Is there a complete gap above band 4 of a square lattice with plane group p4?

An atom in the infinite continuum has H = −∇² + V with

V = 2.5 (cos 2x + cos 2y) − 2 [cos(2x − y) + cos(x + 2y)].

Lengths are in units of a/2π and energies of (2πħ/a)²/2m, for a square of side a. Reciprocal vectors G = (h, j) have integer entries, and |G|² = h² + j². Bound Δ = min E₅(k) − max E₄(k), over the whole Brillouin zone of the primitive cell.

Bounds are rounded outwards (lower ones down, upper ones up), and squared distances are rounded up. Percentages and bounds on Δ come from the printed numbers, unless marked “before rounding” or “by slope”.

Term by term V ≥ −(2.5×2 + 2×2) = −9, and subdividing the cell proves V ≥ v = −6.68. Treated as separate oscillators (uncertified), the wells give Δ ≈ 5.1.

well at (in units of π) | per primitive cell | V | curvatures κ | quanta √(2κ) | lowest level
(0.45, 0.65) | 4 | −6.68 | 12.9, 16.7 | 5.08, 5.78 | −1.25

Symmetry and time reversal leave 1/4 of the zone, a triangle with corners Γ = (0, 0), M = (1/2, 1/2) and M′ = (1/2, −1/2), where |k|² ≤ 1/2. Plane waves up to a cutoff give upper bounds. On the rest H(k) ≥ d(G) = (|G| − |k|max)² − 6.68. If every d exceeds 1.3, subtracting Σ V|G⟩⟨G|V/(d − 1.3) over them (Schur) gives a lower matrix, whose levels below 1.3 are lower bounds at every k. Where a coarse search puts the edges, the two matrices give:

G² up to | waves | least d | E₄ at Γ | E₅ at (3/10, −1/10)
2 | 9 | (√4 − 0.707)² − 6.68 ≈ −5.0 | ≤ 0.01, no lower bound | ≤ 1.85, no lower bound
5 | 21 | (√8 − 0.707)² − 6.68 ≈ −2.2 | ≤ −1.20, no lower bound | ≤ 1.53, no lower bound
13 | 45 | (√16 − 0.707)² − 6.68 ≈ 4.2 | [−1.87, −1.69] | [0.82, 1.16]
29 | 97 | (√32 − 0.707)² − 6.68 ≈ 17.8 | [−1.7264, −1.7253] | [1.1030, 1.1044]
53 | 177 | (√58 − 0.707)² − 6.68 ≈ 41.1 | [−1.72587, −1.72585] | [1.10358, 1.10359]

With 177 waves, the symmetry points and corners show that Δ ≤ 1.12 + 1.73 = 2.85:

k | levels for V = 0 | lower bands, roughly | E₄ | E₅
Γ | 0, 1 (×4) | −2.1, −1.9, −1.9 | [−1.73, −1.72] | [1.11, 1.12]
X = (1/2, 0) | 1/4 (×2), 5/4 (×4) | −2.1, −2.0, −1.9 | [−1.76, −1.75] | [1.12, 1.13]
M | 1/2 (×4), 5/2 (×8) | −2.0, −1.9, −1.9 | [−1.80, −1.79] | [1.15, 1.16]

In between, use that H(k) − |k|² is affine in k. Cut the domain into six cells and freeze the four lowest states of each centre. Their top Ritz value is at least E₄ and convex in k, so the corners prove E₄ ≤ −1.65:

corners | top Ritz value there
Γ, (1/4, 0), (1/4, −1/4) | −1.67, −1.71, −1.70
Γ, (1/4, 1/4), (1/4, 0) | −1.67, −1.70, −1.71
(1/4, −1/4), (1/2, 0), M′ | −1.71, −1.66, −1.70
(1/4, 0), (1/4, 1/4), (1/2, 0) | −1.72, −1.70, −1.70
(1/4, 0), (1/2, 0), (1/4, −1/4) | −1.71, −1.71, −1.70
(1/4, 1/4), M, (1/2, 0) | −1.71, −1.70, −1.65

For E₅, cut the domain afresh, and in each cell add to the lower matrix a large multiple of the projector on the centre's four lowest states. That has rank four, so the least eigenvalue μ is still at most E₅. For any point c, μ − |k − c|² is concave in k, so its least value at the corners bounds the whole cell. With rounded entries this gives E₅ ≥ 1.01:

corners | μ there | c | squared distance to c | least difference
Γ, (1/4, 1/4), (1/4, 0) | 1.09, 1.09, 1.11 | (0.12, 0.12) | 0.03, 0.04, 0.04 | 1.05
Γ, (1/2, 0), (1/4, −1/4) | 1.05, 1.11, 1.08 | (0.19, 0) | 0.04, 0.10, 0.07 | 1.01
(1/4, −1/4), (1/2, 0), M′ | 1.09, 1.06, 1.11 | (0.5, −0.2) | 0.07, 0.04, 0.09 | 1.02
(1/4, 0), (1/4, 1/4), (1/2, 0) | 1.11, 1.09, 1.10 | (0.36, 0.14) | 0.04, 0.03, 0.04 | 1.06
(1/4, 1/4), (1/2, 1/4), (1/2, 0) | 1.08, 1.11, 1.08 | (0.38, 0.12) | 0.04, 0.04, 0.03 | 1.04
(1/4, 1/4), M, (1/2, 1/4) | 1.08, 1.13, 1.11 | (0.33, 0.33) | 0.02, 0.06, 0.04 | 1.06

Conversely, E₄ ≥ −1.725861 at Γ and E₅ ≤ 1.102140 at (19/64, −9/64), found by the bisection below, so Δ ≤ 2.828001. The slack is the distance to that, as a share of its size. Now bisect the worst cell repeatedly, each half keeping its parent's bound if that is better. Here the corner values and distances aren't rounded. For comparison, the last column uses only that √(E + 6.68) has slope at most 1 in k, with at least as many cells.

cells | max E₄ ≤ | min E₅ ≥ | Δ ≥ | slack | time | Δ ≥, by slope
1 + 1 | −1.42 | 0.72 | 2.14 | 24% | 26 ms | −2.42
6 + 6 | −1.65 | 1.01 | 2.66 | 5.9% | 0.3 s | 0.25
24 + 24 | −1.715 | 1.092 | 2.807 | 0.74% | 0.9 s | 1.55
100 + 100 | −1.725847 | 1.102062 | 2.827909 | 0.0033% | 3.3 s | 2.21

So 2.827909 ≤ Δ ≤ 2.828001, and the gap is complete. Before rounding, the cutoff's uncertainty in the two levels behind the upper bound makes up 6.8% of this interval. Discarding the cells whose bounds rule them out puts the maximum within 0.016 of Γ and the minimum within 0.14 of (19/64, −9/64), up to symmetry, so the gap is indirect. The oscillator estimate is about 1.8 times the gap.

The same proof at other depths gives:

V scaled by | max E₄ | min E₅ | Δ
0.25 | [0.99, 1.01] | [1.19, 1.20] | [0.18, 0.21]
0.5 | [0.23, 0.24] | [1.24, 1.25] | [1.00, 1.02]
0.75 | [−0.71, −0.70] | [1.23, 1.24] | [1.93, 1.95]
1 | [−1.725861, −1.725847] | [1.102062, 1.102140] | [2.827909, 2.828001]